Anticommutation bounds for the Kitaev model in a field on a 2×8 grid

With Pauli matrices X, Y, Z on 16 sites, H is the sum of
−3XᵢXⱼ on i–j = 1–2, 3–4, 5–6, 7–15, 9–10, 11–12, 13–14
−3YᵢYⱼ on i–j = 2–10, 3–11, 4–5, 6–7, 8–16, 12–13, 14–15
−2ZᵢZⱼ on i–j = 1–9, 2–3, 4–12, 5–13, 6–14, 7–8, 10–11, 15–16
−2Zᵢ on every site
Bound its lowest eigenvalue E₀.

Bounds, including those on the stars' eigenvalues, are rounded outwards (lower ones down, upper ones up). Percentages come from the printed bounds.

The 38 terms alone give E₀ ≥ −14×3 − 24×2 = −90. If strings P anticommute in pairs, (Σ cP)² = Σ c². Split H into such groups, and add up their minima:
  −3X₁X₂ − 2Z₁ ≥ −√13
  −3X₃X₄ − 3Y₃Y₁₁ − 2Z₂Z₃ ≥ −√22
  −3X₅X₆ − 3Y₄Y₅ − 2Z₅Z₁₃ ≥ −√22
  −3X₇X₁₅ − 3Y₆Y₇ − 2Z₇ ≥ −√22
  −3X₉X₁₀ − 3Y₂Y₁₀ − 2Z₁₀ ≥ −√22
  −3X₁₁X₁₂ − 3Y₁₂Y₁₃ − 2Z₁₂ ≥ −√22
  −3X₁₃X₁₄ − 3Y₁₄Y₁₅ − 2Z₁₄ ≥ −√22
  −3Y₈Y₁₆ − 2Z₈ ≥ −√13
  the 16 terms left, one by one, ≥ −32
So E₀ ≥ −2×√13 − 6×√22 − 16×2 ≥ −67.354.

Halving some terms between two groups does better:
  −1.5X₁X₂ − 1.5Y₂Y₁₀ − 2Z₂ ≥ −√8.5
  −1.5X₁X₂ − 2Z₁ ≥ −2.5
  −1.5X₃X₄ − 1.5Y₃Y₁₁ − 2Z₃ ≥ −√8.5
  −1.5X₃X₄ − 1.5Y₄Y₅ − 2Z₄ ≥ −√8.5
  −1.5X₅X₆ − 1.5Y₄Y₅ − 2Z₅ ≥ −√8.5
  −1.5X₅X₆ − 1.5Y₆Y₇ − 2Z₆Z₁₄ ≥ −√8.5
  −1.5X₇X₁₅ − 1.5Y₆Y₇ − 2Z₇Z₈ ≥ −√8.5
  −1.5X₇X₁₅ − 1.5Y₁₄Y₁₅ − 2Z₁₅Z₁₆ ≥ −√8.5
  −1.5X₉X₁₀ − 1.5Y₂Y₁₀ − 2Z₁₀ ≥ −√8.5
  −1.5X₉X₁₀ − 2Z₁Z₉ ≥ −2.5
  −1.5X₁₁X₁₂ − 1.5Y₃Y₁₁ − 2Z₁₀Z₁₁ ≥ −√8.5
  −1.5X₁₁X₁₂ − 1.5Y₁₂Y₁₃ − 2Z₄Z₁₂ ≥ −√8.5
  −1.5X₁₃X₁₄ − 1.5Y₁₂Y₁₃ − 2Z₁₃ ≥ −√8.5
  −1.5X₁₃X₁₄ − 1.5Y₁₄Y₁₅ − 2Z₁₄ ≥ −√8.5
  −1.5Y₈Y₁₆ − 2Z₈ ≥ −2.5
  −1.5Y₈Y₁₆ − 2Z₁₆ ≥ −2.5
  the 8 terms left, one by one, ≥ −16
So E₀ ≥ −12×√8.5 − 4×2.5 − 8×2 ≥ −60.986.

Or split H into stars, each with the field on a site and half of each of its bonds. Their lowest eigenvalues are at least −3.355 for {1,8,9,16} and −3.675 for {2…7,10…15}, so E₀ ≥ −57.52.

From above, take a stabilizer state with Z₁ = Z₂ = Z₃ = Z₄ = Z₅ = Z₆ = Z₇ = Z₈ = Z₉ = Z₁₀ = Z₁₁ = Z₁₂ = Z₁₃ = Z₁₄ = Z₁₅ = Z₁₆ = +1. Then Z₁Z₉ = Z₁·Z₉ = +1, Z₂Z₃ = Z₂·Z₃ = +1, Z₄Z₁₂ = Z₄·Z₁₂ = +1, Z₅Z₁₃ = Z₅·Z₁₃ = +1, Z₆Z₁₄ = Z₆·Z₁₄ = +1, Z₇Z₈ = Z₇·Z₈ = +1, Z₁₀Z₁₁ = Z₁₀·Z₁₁ = +1 and Z₁₅Z₁₆ = Z₁₅·Z₁₆ = +1. The other 14 terms average 0, as each anticommutes with one of these (X₁X₂ with Z₁, X₃X₄ with Z₃, X₅X₆ with Z₅, X₇X₁₅ with Z₇, X₉X₁₀ with Z₉, X₁₁X₁₂ with Z₁₁, X₁₃X₁₄ with Z₁₃, Y₂Y₁₀ with Z₂, …). So E₀ ≤ −24×2 = −48.

A Lanczos vector on 65,536 states certifies E₀ ≤ −55.49743. Relative to that upper bound, the groups are 9.9% off, the stars 3.6% and the stabilizer state 14%. A moment bound minimizes ⟨H⟩ requiring only ⟨O†O⟩ ≥ 0, for O in the span of 1 and:
  the 48 single Paulis (132 moments after symmetry): E₀ ≥ −62.254, 12% off
  the 38 terms, knowing only which anticommute (Lovász): E₀ ≥ −57.459, 3.5% off
  the terms, with their true products (348 moments): E₀ ≥ −56.050, 1.0% off
  + all strings on a site or bond (2014 moments, 2 s): E₀ ≥ −55.534, 0.066% off
  + products of touching terms (2833 moments, 9 s): E₀ ≥ −55.514, 0.030% off

Uncertified means of each type of term:
term | Lovász | last relaxation | a ground state
XX | 0.407 | 0.340 | 0.338
YY | 0.417 | 0.342 | 0.340
ZZ | 0.836 | 0.801 | 0.801
Z | 0.837 | 0.887 | 0.888